Moment bounds for a linear bridge between two t₂g³ ions

The cluster has eight orbitals and 10 electrons, with model parameters in eV:
- ions A and B: orbitals xz, yz and xy at ε = −9.8, with xz and yz raised by 0.5; U = 5, J = 0.8
- ligand L: orbitals x and y at ε = −6; U = 3, J = 0.6
Each atom has Σ εᵢnᵢ + U Σ nᵢ↑nᵢ↓, plus Kanamori's (U − 5J/2)nᵢnⱼ − 2J Sᵢ·Sⱼ + J(c†ᵢ↑c†ᵢ↓cⱼ↓cⱼ↑ + h.c.) for each pair of its orbitals. The hopping −t Σσ (c†ᵢσ cⱼσ + h.c.) has t = 0.5 for A(xz)–L(x), A(yz)–L(y), B(xz)–L(x) and B(yz)–L(y).

E(S) is this finite model's lowest energy with total spin S, measured from −53.2 eV, the rounded minimum without hopping. Do high-degree operators on single atoms or bilinears between atoms give the better lower bound?

Bounds are rounded outwards (lower ones down, upper ones up). Gaps and percentages come from the printed numbers, and those marked ≤ are rounded up.

Writing n(s) for n electrons with spin s, the interacting atoms have these lowest energies at and near their fillings:
- A and B: 2(0) at −15.146; 2(1) at −16.5; 3(1/2) at −18.343; 3(3/2) at −20.6; 4(0) at −17; 4(1) at −18.6
- L: 2(0) at −9.6; 2(1) at −10.8; 3(1/2) at −12; 4(0) at −12

Without hopping, a lowest state has 3(3/2) on A, 4(0) on L and 3(3/2) on B, at −20.6 − 12 − 20.6. With it, numerical eigenvectors give E(0) ≤ −0.3812, E(1) ≤ −0.3787, E(2) ≤ −0.3734 and E(3) ≤ −0.3656. For certified lower bounds we minimize ⟨H⟩ over symmetric moments that make ⟨X†Y⟩ positive semidefinite for X and Y in one list for the whole cluster, in a state annihilated by Σnᵢ − 10, by the total Sᶻ − S and S⁺, and by operators that lead to an impossible sector. The list always has 1, c, c† and the bilinears within each atom.

One route adds the bilinears between atoms, which gives the D, Q and G conditions. The other makes each interacting atom's density matrix positive, and adds the spin-½ parts of its cubic operators c†cc and quintic ones c†c†ccc, with adjoints, in which just one orbital, a hopping one, appears an odd number of times. For example, with A's orbitals numbered in order, the commutator of c₁↑ with that atom's energy is −9.3c₁↑ + 5n₁↓c₁↑ + 2.6n₂↑c₁↑ + 3.4n₂↓c₁↑ − 0.8S⁻₂c₁↓ + 0.8c†₁↓c₂↓c₂↑ + 2.6n₃↑c₁↑ + 3.4n₃↓c₁↑ − 0.8S⁻₃c₁↓ + 0.8c†₁↓c₃↓c₃↑. Spin dressing adds Sᶻc↑ + S⁻c↓, with an ion's spin and another atom's hopping electron.

constraints | moments for each S | seconds | E(0) ≥ | E(1) ≥ | E(2) ≥ | gap/|E(0)|
atomic density matrices | 71, 135, 135 | 0.3 | −0.899 | −0.821 | −0.629 | 136%
those + cubic | 145, 283, 283 | 1.3 | −0.4489 | −0.4403 | −0.4125 | 18%
those + cubic + quintic | 690, 1373, 1373 | 18 | −0.4377 | −0.4326 | −0.4067 | 15%
DQG | 95, 208, 208 | 0.6 | −0.3895 | −0.3854 | −0.3761 | 2.2%
DQG + atomic density matrices | 116, 249, 249 | 1.2 | −0.3891 | −0.3852 | −0.3760 | 2.1%
both routes | 717, 1451, 1451 | 19 | −0.3853 | −0.3833 | −0.3752 | 1.1%
both + spin dressing | 809, 1659, 1659 | 31 | −0.3834 | −0.3813 | −0.3747 | 0.58%

For the singlet, which hopping takes down to −0.381 eV, the atomic route leaves 6.8 times the gap that DQG does. The trial states put the triplet 2.5 meV above the singlet, but the best bracket on E(1) is 2.6 meV wide, so the table doesn't prove that order. These are some uncertified optimal moments for S = 0, each rounded on its own, where a hop is Σσ (c†c + h.c.).

mean of | first row | with cubic | DQG | last row | trial state, symmetrized
electrons in A(xz) | 1.000 | 1.018 | 1.036 | 1.034 | 1.033
electrons in A(xy) | 1.183 | 1.057 | 1.000 | 1.000 | 1.000
electrons in L(x) | 1.817 | 1.907 | 1.929 | 1.932 | 1.933
spin squared on A | 3.429 | 3.579 | 3.621 | 3.629 | 3.632
hop A(xz)–L(x) | 0.816 | 0.438 | 0.379 | 0.369 | 0.365
spin product of A and B | −3.291 | −3.508 | −3.569 | −3.579 | −3.583

Scaling every hopping changes the comparison as follows.

S | factor | E(S) ≤ | with cubic | gap | DQG | gap
0 | 0.25 | −0.024915 | −0.0286 | 15% | −0.024962 | 0.19%
0 | 0.5 | −0.09868 | −0.1140 | 16% | −0.09936 | 0.69%
0 | 2 | −1.3854 | −1.650 | 19% | −1.4565 | 5.1%
0 | 4 | −4.6273 | −5.388 | 16% | −4.874 | 5.3%
1 | 0.25 | −0.024902 | −0.0283 | 14% | −0.024941 | ≤0.16%
1 | 0.5 | −0.09849 | −0.1124 | 14% | −0.09904 | 0.56%
1 | 2 | −1.3600 | −1.614 | 19% | −1.4154 | 4.1%
1 | 4 | −4.4832 | −5.246 | 17% | −4.684 | 4.5%
2 | 0.25 | −0.024876 | −0.0267 | 7.3% | −0.024893 | ≤0.07%
2 | 0.5 | −0.09810 | −0.1061 | 8.2% | −0.09833 | 0.23%
2 | 2 | −1.3079 | −1.493 | 14% | −1.3237 | 1.2%
2 | 4 | −4.0979 | −4.675 | 14% | −4.1295 | 0.77%